Ising ladder of six spins with a mode that stretches three bonds

With Pauli matrices X, Y, Z, and no cut-off on the quanta, whose energy is the unit,
H = h + a†a + gV(a + a†), g = 0.5,
h = X₁ + X₂ + X₃ + X₄ + X₅ + X₆ − 0.25(Z₁Z₂ + Z₁Z₄ + Z₂Z₃ + Z₂Z₅ + Z₃Z₆ + Z₄Z₅ + Z₅Z₆),
V = Z₁Z₂ + Z₃Z₆ + Z₄Z₅.
Enclose the lowest energy E.

Bounds are rounded outwards (lower ones down, upper ones up). Gaps come from the printed numbers.

h has the lowest level −6.1127. With |A|² = A†A, dropping |a + gV|² leaves h − 0.25V² ≥ −7.022, where
V² = 3 + 2(Z₁Z₂Z₃Z₆ + Z₁Z₂Z₄Z₅ + Z₃Z₄Z₅Z₆).
The bound ignores the commutators
C = [h, V] = −2i(Y₁Z₂ + Z₁Y₂ + Y₃Z₆ + Z₃Y₆ + Y₄Z₅ + Z₄Y₅),
D = [V, C] = −4(X₁ + X₂ + X₃ + X₄ + X₅ + X₆),
C†C = 24 + 8(X₁X₂ + X₃X₆ + X₄X₅) + 8(Y₁Z₂Y₃Z₆ + Y₁Z₂Z₃Y₆ + Z₁Y₂Y₃Z₆ + Z₁Y₂Z₃Y₆ + Y₁Z₂Y₄Z₅ + Y₁Z₂Z₄Y₅ + Z₁Y₂Y₄Z₅ + Z₁Y₂Z₄Y₅ + Y₃Y₄Z₅Z₆ + Y₃Z₄Y₅Z₆ + Z₃Y₄Z₅Y₆ + Z₃Z₄Y₅Y₆).

Eigenstates have ⟨[H, Va]⟩ = ⟨(C − V)a − gV²⟩ = 0. Adding cg times this and its adjoint turns the square into |a + g(1 − c)V − gcC|², and leaves h − g²[(1 + c²)V² − c(1 − c)D + c²C†C]. Its lowest level, a lower bound on E for any c, is at least −6.780 at c = 0.05, −6.619 at 0.1, −6.540 at 0.15, −6.553 at 0.2 and −6.677 at 0.25 (near the best of eleven values tried, 10 ms in all). For c = 0.15 the operator is
h − 0.255625V² + 0.031875D − 0.005625C†C = −0.901875 + 0.8725(X₁ + X₂ + X₃ + X₄ + X₅ + X₆) − 0.045(X₁X₂ + X₃X₆ + X₄X₅) − 0.25(Z₁Z₂ + Z₁Z₄ + Z₂Z₃ + Z₂Z₅ + Z₃Z₆ + Z₄Z₅ + Z₅Z₆) − 0.045(Y₁Z₂Y₃Z₆ + Y₁Z₂Z₃Y₆ + Z₁Y₂Y₃Z₆ + Z₁Y₂Z₃Y₆ + Y₁Z₂Y₄Z₅ + Y₁Z₂Z₄Y₅ + Z₁Y₂Y₄Z₅ + Z₁Y₂Z₄Y₅ + Y₃Y₄Z₅Z₆ + Y₃Z₄Y₅Z₆ + Z₃Y₄Z₅Y₆ + Z₃Z₄Y₅Y₆) − 0.51125(Z₁Z₂Z₃Z₆ + Z₁Z₂Z₄Z₅ + Z₃Z₄Z₅Z₆).

The adiabatic bound works with the coordinate q = (a + a†)/2 instead. The zero-point energy of an oscillator of frequency κ gives a†a ≥ (1 − κ²)q² − (1 − κ)/2, and what is left can be minimized at each q. The lowest level of h + qV is concave in q, so it lies above its chords, and its slope is at most 3 in size. At q = −1.75, −1.5, …, 1.75 it is at least −8.691, −8.15, −7.651, −7.202, −6.814, −6.496, −6.259, −6.113, −6.063, −6.111, −6.253, −6.484, −6.795, −7.173, −7.61. With κ = 0.35 the worst piece is −5.65 + 1.552q + 0.8775q² − 0.325, at q ≈ −0.884, so E ≥ −6.662. A finer and wider grid gives −6.653 at κ = 0.35, and a coherent state at q = −0.625 gives E ≤ −6.254.

Ritz gives −6.304 with 1 quantum, −6.368 with 2, −6.4051 with 4 and −6.4093412 with 8. From below, E ≥ x if every 64×64 pivot Fₙ = h + n − x − (n + 1)g²VFₙ₊₁⁻¹V is positive, where a completed square shows Fₙ ≥ n/2 for large n. With that and Ritz at 22 quanta, E is in [−6.4093505, −6.4093504] (70 ms). Relative to the shift from h's level (≈ 0.297) the gaps are 206% (square), 44% (commutator) and 82% (adiabatic).

uncertified means | h | V² | D | C†C
lowest level at c = 0 | −5.97 | 4.19 | 22.49 | 35.38
at c = 0.15 | −5.94 | 4.26 | 21.95 | 37.54
Ritz state, with ⟨a†a⟩ ≈ 0.37 | −5.79 | 4.13 | 21.27 | 46.11

As g varies, with the lower bounds on the left:
g | square | commutator (c) | adiabatic (κ) | E | coherent state
0.125 | −6.163 | −6.133 (0.15) | −6.176 (0.93) | [−6.125, −6.124] | −6.115
0.25 | −6.316 | −6.197 (0.15) | −6.270 (0.8) | [−6.165, −6.164] | −6.124
0.375 | −6.592 | −6.319 (0.15) | −6.412 (0.6) | [−6.245, −6.244] | −6.151
0.5 | −7.022 | −6.540 (0.15) | −6.653 (0.35) | [−6.410, −6.409] | −6.254
0.75 | −8.595 | −7.976 (0.1) | −8.280 (0.05) | [−7.851, −7.850] | −7.793
1 | −11.657 | −11.360 (0.05) | −11.772 (0.05) | [−11.292, −11.291] | −11.274